Anticommuting sets for a compass model on an infinite triangular tube

Each site has a spin ½ with Pauli matrices X, Y, Z, and a string is a product of these. H is the sum of h over all shifts of the site numbers by multiples of 3. Enclose the ground-state energy per cell, e₀, for
  (a) h = 2Y₁Y₂ + 2Z₁Z₃ + 3X₁X₄ + 2X₂X₃ + 3Z₂Z₅ + 2Y₃Y₆
  (b) h = Z₁Z₂ + Y₁Y₃ + X₁X₄ + Z₂Z₃ + X₂X₅ + X₃X₆
  (c) h = −Z₁Z₂ − Y₁Y₃ − X₁X₄ − X₂X₃ − Z₂Z₅ − Z₃Z₆

Bounds are rounded outwards (lower ones down, upper ones up). Percentages come from the rounded numbers as printed.

(a) Giving each term its own lowest eigenvalue, e₀ ≥ −14. After averaging the state over shifts, a string and its shifts have the same mean. These terms anticommute:
  Y₁Y₂ with Z₁Z₃, X₁X₄, X₂X₃, Z₂Z₅
  Z₁Z₃ with X₁X₄, X₂X₃, Y₃Y₆
  X₁X₄ with Y₄Y₅, Z₄Z₆
  X₂X₃ with Z₂Z₅, Y₃Y₆
  Z₂Z₅ with Y₄Y₅, X₅X₆
  Y₃Y₆ with Z₄Z₆, X₅X₆
A sum Σ aP of mutually anticommuting strings squares to Σ a², so it is at least −√(Σ a²). Splitting the terms into such groups,
  2Y₁Y₂ + 2X₂X₃ + 3Z₂Z₅ ≥ −√(4 + 4 + 9) = −√17
  2Z₁Z₃ + 3X₁X₄ ≥ −√(4 + 9) = −√13
  2Y₃Y₆ ≥ −2
and e₀ ≥ −2 − √13 − √17 ≥ −9.7287.

Putting a = ⟨P⟩ gives Σ⟨P⟩² ≤ 1 on any such set. These inequalities can be added with weights, even where the sets overlap. The weighted sets
  3 × {Y₁Y₂, Z₁Z₃, X₁X₄}
  3 × {Y₁Y₂, X₂X₃, Z₂Z₅}
  2 × {Z₁Z₃, X₂X₃, Y₃Y₆}
add up to 6⟨Y₁Y₂⟩² + 5⟨Z₁Z₃⟩² + 3⟨X₁X₄⟩² + 5⟨X₂X₃⟩² + 3⟨Z₂Z₅⟩² + 2⟨Y₃Y₆⟩² ≤ 8. By Cauchy–Schwarz, with each squared coupling divided by its coefficient in that sum,
  ⟨h⟩² ≤ 8·(4/6 + 4/5 + 9/3 + 4/5 + 9/3 + 4/2) = 1232/15,
so e₀ ≥ −9.0628.

For an upper bound, take these blocks side by side (unnormalized, with Z = 1 on ↑), repeated every six sites:
  4|↑↑↑⟩ + 5i|↑↑↓⟩ + 5|↑↓↑⟩ + 4i|↑↓↓⟩ − 4|↓↑↑⟩ − 5i|↓↑↓⟩ − 5|↓↓↑⟩ − 4i|↓↓↓⟩ on sites 1, 4 and 6, with ⟨X₁⟩ = −1, ⟨Y₁⟩ = ⟨Z₁⟩ = ⟨Y₄⟩ = ⟨X₆⟩ = 0, ⟨X₄⟩ = ⟨Y₆⟩ = 40/41, ⟨X₁X₄⟩ = −40/41, ⟨Z₄Z₆⟩ = −9/41
  |↑↑↑⟩ + i|↑↑↓⟩ − 7i|↑↓↑⟩ − 7|↑↓↓⟩ on sites 5, 8 and 9, with ⟨X₅⟩ = ⟨Y₅⟩ = ⟨Y₈⟩ = ⟨Z₉⟩ = 0, ⟨Z₅⟩ = 1, ⟨Z₈⟩ = ⟨Y₉⟩ = ⟨Z₅Z₈⟩ = −24/25, ⟨X₈X₉⟩ = −7/25
A term's mean is the product of its parts' means in the blocks. The terms of h and of its shift by 3 give e₀ ≤ [3·(−40/41) + 2·(−7/25) + 3·(−24/25) + 2·(−24/25)·(40/41) + 2·(−9/41) + 3·(40/41)·(−1) + 3·(−24/25) + 2·(40/41)·(−24/25)]/2 = −8384/1025 ≤ −8.1795.

Hence −9.0628 ≤ e₀ ≤ −8.1795, a gap of 11% of the trial energy's depth below the spectrum's mean (at 0). A ring of 12 sites gives −8.591 (uncertified).

(b) Term by term, e₀ ≥ −6. These terms anticommute:
  Z₁Z₂ with Y₁Y₃, X₁X₄, X₂X₅
  Y₁Y₃ with X₁X₄, Z₂Z₃, X₃X₆
  X₁X₄ with Z₄Z₅, Y₄Y₆
  Z₂Z₃ with X₂X₅, X₃X₆
  X₂X₅ with Z₄Z₅, Z₅Z₆
  X₃X₆ with Y₄Y₆, Z₅Z₆
Grouping the terms,
  Z₁Z₂ + Y₁Y₃ + X₁X₄ ≥ −√(1 + 1 + 1) = −√3
  Z₂Z₃ + X₂X₅ ≥ −√(1 + 1) = −√2
  X₃X₆ ≥ −1
and e₀ ≥ −1 − √2 − √3 ≥ −4.1463.

The weighted sets
  2 × {Z₁Z₂, Y₁Y₃, X₁X₄}
  1 × {Z₁Z₂, X₂X₅}
  1 × {Z₂Z₃, X₂X₅}
  2 × {Y₁Y₃, Z₂Z₃, X₃X₆}
add up to 3⟨Z₁Z₂⟩² + 4⟨Y₁Y₃⟩² + 2⟨X₁X₄⟩² + 3⟨Z₂Z₃⟩² + 2⟨X₂X₅⟩² + 2⟨X₃X₆⟩² ≤ 6. By Cauchy–Schwarz,
  ⟨h⟩² ≤ 6·(1/3 + 1/4 + 1/2 + 1/3 + 1/2 + 1/2) = 29/2,
so e₀ ≥ −√58/2 ≥ −3.8079.

For an upper bound, take these blocks side by side, repeated every six sites:
  3|↑↑↑⟩ − 4|↑↑↓⟩ + 4|↑↓↑⟩ − 3|↑↓↓⟩ + 3|↓↑↑⟩ − 4|↓↑↓⟩ + 4|↓↓↑⟩ − 3|↓↓↓⟩ on sites 2, 4 and 5, with ⟨X₂⟩ = 1, ⟨Z₂⟩ = ⟨Y₄⟩ = ⟨Z₅⟩ = 0, ⟨X₄⟩ = 24/25, ⟨X₅⟩ = ⟨X₂X₅⟩ = −24/25, ⟨Z₄Z₅⟩ = −7/25
  3|↑↑↑⟩ + 4|↑↑↓⟩ − 4|↑↓↑⟩ − 3|↑↓↓⟩ − 3|↓↑↑⟩ − 4|↓↑↓⟩ + 4|↓↓↑⟩ + 3|↓↓↓⟩ on sites 6, 7 and 9, with ⟨X₆⟩ = −1, ⟨Y₆⟩ = ⟨Z₆⟩ = ⟨Z₇⟩ = ⟨Z₉⟩ = 0, ⟨X₇⟩ = ⟨X₆X₉⟩ = −24/25, ⟨X₉⟩ = 24/25, ⟨Y₇Y₉⟩ = −7/25
The terms of h and of its shift by 3 give e₀ ≤ [−7/25 + (−24/25)·(24/25) − 24/25 + (24/25)·(−1) − 7/25 + (24/25)·(−24/25) − 24/25 − 24/25]/2 = −3.1216.

Hence −3.8079 ≤ e₀ ≤ −3.1216, a gap of 22% of the trial energy's depth below the spectrum's mean (at 0). A ring of 12 sites gives −3.452.

(c) Term by term, e₀ ≥ −6. These terms anticommute:
  Z₁Z₂ with Y₁Y₃, X₁X₄, X₂X₃
  Y₁Y₃ with X₁X₄, X₂X₃, Z₃Z₆
  X₁X₄ with Z₄Z₅, Y₄Y₆
  X₂X₃ with Z₂Z₅, Z₃Z₆
  Z₂Z₅ with X₅X₆
  Z₃Z₆ with Y₄Y₆, X₅X₆
Grouping the terms,
  −Z₁Z₂ − Y₁Y₃ − X₁X₄ ≥ −√(1 + 1 + 1) = −√3
  −X₂X₃ − Z₂Z₅ ≥ −√(1 + 1) = −√2
  −Z₃Z₆ ≥ −1
and e₀ ≥ −1 − √2 − √3 ≥ −4.1463.

The weighted sets
  4 × {Z₁Z₂, Y₁Y₃, X₁X₄}
  3 × {X₂X₃, Z₂Z₅}
  3 × {Y₁Y₃, X₂X₃, Z₃Z₆}
add up to 4⟨Z₁Z₂⟩² + 7⟨Y₁Y₃⟩² + 4⟨X₁X₄⟩² + 6⟨X₂X₃⟩² + 3⟨Z₂Z₅⟩² + 3⟨Z₃Z₆⟩² ≤ 10. By Cauchy–Schwarz,
  ⟨h⟩² ≤ 10·(1/4 + 1/7 + 1/4 + 1/6 + 1/3 + 1/3) = 310/21,
so e₀ ≥ −3.8422.

For an upper bound, take the state, repeated every three sites:
  |↑↑↑⟩ + |↑↓↑⟩ + 4|↑↓↓⟩ − |↓↑↑⟩ − 7|↓↓↓⟩ on sites 1, 2 and 3, with ⟨X₁⟩ = −29/34, ⟨Z₂⟩ = −16/17, ⟨Z₃⟩ = −31/34, ⟨Y₁Y₃⟩ = 7/34, ⟨Z₁Z₂⟩ = 8/17, ⟨X₂X₃⟩ = 11/34
This gives ⟨h⟩ = −8/17 − 7/34 − (−29/34)·(−29/34) − 11/34 − (−16/17)·(−16/17) − (−31/34)·(−31/34) = −1991/578 ≤ −3.4446.

Hence −3.8422 ≤ e₀ ≤ −3.4446, a gap of 12% of the trial energy's depth below the spectrum's mean (at 0). A ring of 12 sites gives −3.553.